A sum of squares for spinless fermions on a star with three arms

The c are fermion operators, and n = c†c. There are N particles. Enclose the lowest eigenvalue E₀ of
  (a) H = −n₁n₂ − n₁n₃ − n₁n₄ − (c†₁c₂ + c†₁c₃ + c†₁c₄ + h.c.); N = 2
  (b) H = 2n₁n₂ + 2n₁n₃ + n₁n₄ − (c†₁c₂ + c†₁c₃ + c†₁c₄ + h.c.); N = 2

Bounds are rounded outwards (lower ones down, upper ones up). Unless stated otherwise, percentages come from the rounded numbers as printed.

(a) The aim is to write the energy as a constant plus squares A†A, whose means cannot be negative. H is unchanged by complex conjugation and the site permutations (2 3 4) and (2 3). Average the ground state over the group that these generate, and write ≃ between operators that then have equal means. Then H ≃ −6c†₁c₂ − 3n₁n₂. Take
  A₁ = 7c₁ − 8c₂ − 4c₃ − 2c₄ + 4n₁c₂ − 5n₂c₁
    A₁†A₁ = 49n₁ + 64n₂ + 16n₃ + 4n₄ − 93n₁n₂ − (56c†₁c₂ + 28c†₁c₃ + 14c†₁c₄ − 32c†₂c₃ − 16c†₂c₄ − 8c†₃c₄ + 16n₁c†₂c₃ + 8n₁c†₂c₄ − 20n₂c†₁c₃ − 10n₂c†₁c₄ + h.c.) ≃ 49n₁ + 84n₂ − 196c†₁c₂ + 112c†₂c₃ − 93n₁n₂ − 48n₁c†₂c₃ + 60n₂c†₁c₃
  A₂ = 3c†₁ + 4c†₂ + 5c†₃ + 4c†₄ − 2n₁c†₂ + 2n₁c†₃ − 2n₁c†₄ + 7n₃c†₁
    A₂†A₂ = 66 − 9n₁ − 16n₂ + 66n₃ − 16n₄ + 12n₁n₂ − 115n₁n₃ + 12n₁n₄ − (6c†₁c₂ + 70c†₁c₃ + 6c†₁c₄ + 20c†₂c₃ + 16c†₂c₄ + 20c†₃c₄ − 6n₁c†₂c₃ − 12n₁c†₂c₄ − 6n₁c†₃c₄ + 14n₃c†₁c₂ + 14n₃c†₁c₄ + h.c.) ≃ 66 − 9n₁ + 34n₂ − 164c†₁c₂ − 112c†₂c₃ − 91n₁n₂ + 48n₁c†₂c₃ − 56n₂c†₁c₃
  (Σn − 2) ≃ −2 + n₁ + 3n₂, whose mean is 0
Let W = A₁†A₁ + A₂†A₂ − 40(Σn − 2), and compare it with the energy term by term:
operator | coefficient in W | in 60H
c†₁c₂ | −196 − 164 = −360 | −360
n₁n₂ | −93 − 91 = −184 | −180
n₁ | 49 − 9 − 40 = 0 | 0
n₂ | 84 + 34 − 40·3 = −2 | 0
c†₂c₃ | 112 − 112 = 0 | 0
n₂c†₁c₃ | 60 − 56 = 4 | 0
n₁c†₂c₃ | −48 + 48 = 0 | 0
1 | 66 − 40·(−2) = 146 | 0
So 60H ≃ W − 146 + 2n₂ + 4n₁n₂ − 4n₂c†₁c₃. As ⟨W⟩ ≥ 0 and products of n's have means in [0, 1] and the other terms in [−½, ½], E₀ ≥ (−146 − 2)/60 = −37/15 ≥ −2.4667.

For an upper bound, take the state (unnormalized; a ket lists its sites' occupations, and its own creation operators stand in the order of those sites):
  4|1100⟩ − 3|1010⟩ − |1001⟩ − 3|0110⟩ − 2|0101⟩ + |0011⟩ on sites 1, 2, 3 and 4, with ⟨c†₁c₂⟩ = ⟨c†₁c₃⟩ = ⟨c†₁c₄⟩ = 11/40, ⟨n₁n₂⟩ = 2/5, ⟨n₁n₃⟩ = 9/40, ⟨n₁n₄⟩ = 1/40
This gives −6·(11/40) = −33/20 from the hopping and −2/5 − 9/40 − 1/40 = −13/20 from the interaction. So ⟨H⟩ = −23/10 = −2.3.

Hence −2.4667 ≤ E₀ ≤ −2.3, a gap of 10% of the energy that the trial state gains by hopping (1.65). Numerically (uncertified) E₀ ≈ −2.3028, so the lower bound has 98% of the slack. Of the unrounded lower bound's slack in the ground state, in shares rounded to add up, the squares in turn hold 36%, 32%, and the leftover terms 32%.

(b) H is unchanged by complex conjugation and the site permutation (2 3). Average the ground state over the group that these generate, and write ≃ between operators that then have equal means. Then H ≃ −4c†₁c₂ − 2c†₁c₄ + 4n₁n₂ + n₁n₄. Take
  A₁ = 3c₁ − c₃ − 2c₄ + 2n₁c₄ + 7n₂c₁ − 3n₄c₁
    A₁†A₁ = 9n₁ + n₃ + 4n₄ + 91n₁n₂ − 13n₁n₄ − 42n₁n₂n₄ − (3c†₁c₃ + 6c†₁c₄ − 2c†₃c₄ + 2n₁c†₃c₄ + 7n₂c†₁c₃ + 14n₂c†₁c₄ − 3n₄c†₁c₃ + h.c.) ≃ 9n₁ + n₂ + 4n₄ − 6c†₁c₂ − 12c†₁c₄ + 4c†₂c₄ + 91n₁n₂ − 13n₁n₄ − 4n₁c†₂c₄ − 14n₂c†₁c₃ − 28n₂c†₁c₄ + 6n₄c†₁c₂ − 42n₁n₂n₄
  A₂ = 8c₁ − 7c₂ − 5c₃ − 4c₄ − 2n₁c₄ + 9n₃c₁ + 7n₄c₁
    A₂†A₂ = 64n₁ + 49n₂ + 25n₃ + 16n₄ + 225n₁n₃ + 181n₁n₄ + 126n₁n₃n₄ − (56c†₁c₂ + 40c†₁c₃ + 32c†₁c₄ − 35c†₂c₃ − 28c†₂c₄ − 20c†₃c₄ − 14n₁c†₂c₄ − 10n₁c†₃c₄ + 63n₃c†₁c₂ + 36n₃c†₁c₄ + 49n₄c†₁c₂ + 35n₄c†₁c₃ + h.c.) ≃ 64n₁ + 74n₂ + 16n₄ − 192c†₁c₂ − 64c†₁c₄ + 70c†₂c₃ + 96c†₂c₄ + 225n₁n₂ + 181n₁n₄ + 48n₁c†₂c₄ − 126n₂c†₁c₃ − 72n₂c†₁c₄ − 168n₄c†₁c₂ + 126n₁n₂n₄
  A₃ = 11c†₁ + 7c†₂ + 5c†₃ + 5c†₄ − 5n₁c†₄ − 6n₄c†₁
    A₃†A₃ = 220 − 146n₁ − 49n₂ − 25n₃ − 121n₄ + 121n₁n₄ − (77c†₁c₂ + 55c†₁c₃ + 35c†₂c₃ + 35c†₂c₄ + 25c†₃c₄ − 35n₁c†₂c₄ − 25n₁c†₃c₄ − 42n₄c†₁c₂ − 30n₄c†₁c₃ + h.c.) ≃ 220 − 146n₁ − 74n₂ − 121n₄ − 264c†₁c₂ − 70c†₂c₃ − 120c†₂c₄ + 121n₁n₄ + 120n₁c†₂c₄ + 144n₄c†₁c₂
  A₄ = 8c†₁ + 5n₁c†₂ + 5n₁c†₄ − 6n₃c†₁
    A₄†A₄ = 64 − 14n₁ − 60n₃ − 25n₁n₂ + 60n₁n₃ − 25n₁n₄ − (40c†₁c₂ + 40c†₁c₄ + 25n₁c†₂c₄ − 30n₃c†₁c₂ − 30n₃c†₁c₄ + h.c.) ≃ 64 − 14n₁ − 60n₂ − 80c†₁c₂ − 80c†₁c₄ + 35n₁n₂ − 25n₁n₄ − 50n₁c†₂c₄ + 60n₂c†₁c₃ + 60n₂c†₁c₄
  (Σn − 2) ≃ −2 + n₁ + 2n₂ + n₄, whose mean is 0
Let W = 4A₁†A₁ + A₂†A₂ + A₃†A₃ + 3A₄†A₄ + 88(Σn − 2):
operator | in W | in 180H
c†₁c₂ | 4·(−6) − 192 − 264 + 3·(−80) = −720 | −720
c†₁c₄ | 4·(−12) − 64 + 3·(−80) = −352 | −360
n₁n₂ | 4·91 + 225 + 3·35 = 694 | 720
n₁n₄ | 4·(−13) + 181 + 121 + 3·(−25) = 175 | 180
n₂ | 4 + 74 − 74 + 3·(−60) + 88·2 = 0 | 0
n₂c†₁c₃ | 4·(−14) − 126 + 3·60 = −2 | 0
n₄c†₁c₂ | 4·6 − 168 + 144 = 0 | 0
c†₂c₄ | 4·4 + 96 − 120 = −8 | 0
n₁c†₂c₄ | 4·(−4) + 48 + 120 + 3·(−50) = 2 | 0
n₁n₂n₄ | 4·(−42) + 126 = −42 | 0
n₂c†₁c₄ | 4·(−28) − 72 + 3·60 = −4 | 0
n₁ | 4·9 + 64 − 146 + 3·(−14) + 88 = 0 | 0
n₄ | 4·4 + 16 − 121 + 88 = −1 | 0
c†₂c₃ | 70 − 70 = 0 | 0
1 | 220 + 3·64 + 88·(−2) = 236 | 0
So 180H ≃ W − 236 + n₄ − 8c†₁c₄ + 8c†₂c₄ + 26n₁n₂ + 5n₁n₄ − 2n₁c†₂c₄ + 2n₂c†₁c₃ + 4n₂c†₁c₄ + 42n₁n₂n₄. Thus E₀ ≥ (−236 − 4 − 4 − 1 − 1 − 2)/180 = −62/45 ≥ −1.3778.

For an upper bound, take the state:
  |1100⟩ + |1010⟩ − 3|1001⟩ − 3|0101⟩ − 3|0011⟩ on sites 1, 2, 3 and 4, with ⟨c†₁c₂⟩ = ⟨c†₁c₃⟩ = ⟨n₁n₄⟩ = 9/29, ⟨c†₁c₄⟩ = 6/29, ⟨n₁n₂⟩ = ⟨n₁n₃⟩ = 1/29
This gives −4·(9/29) − 2·(6/29) = −48/29 from the hopping and 4·(1/29) + 9/29 = 13/29 from the interaction. So ⟨H⟩ = −35/29 ≤ −1.2068.

Hence −1.3778 ≤ E₀ ≤ −1.2068, a gap of 10% of the energy that the trial state gains by hopping (1.655). Numerically E₀ ≈ −1.2143, so the lower bound has 96% of the slack. The squares hold 16%, 10%, 7%, 22%, and the leftover terms 45%.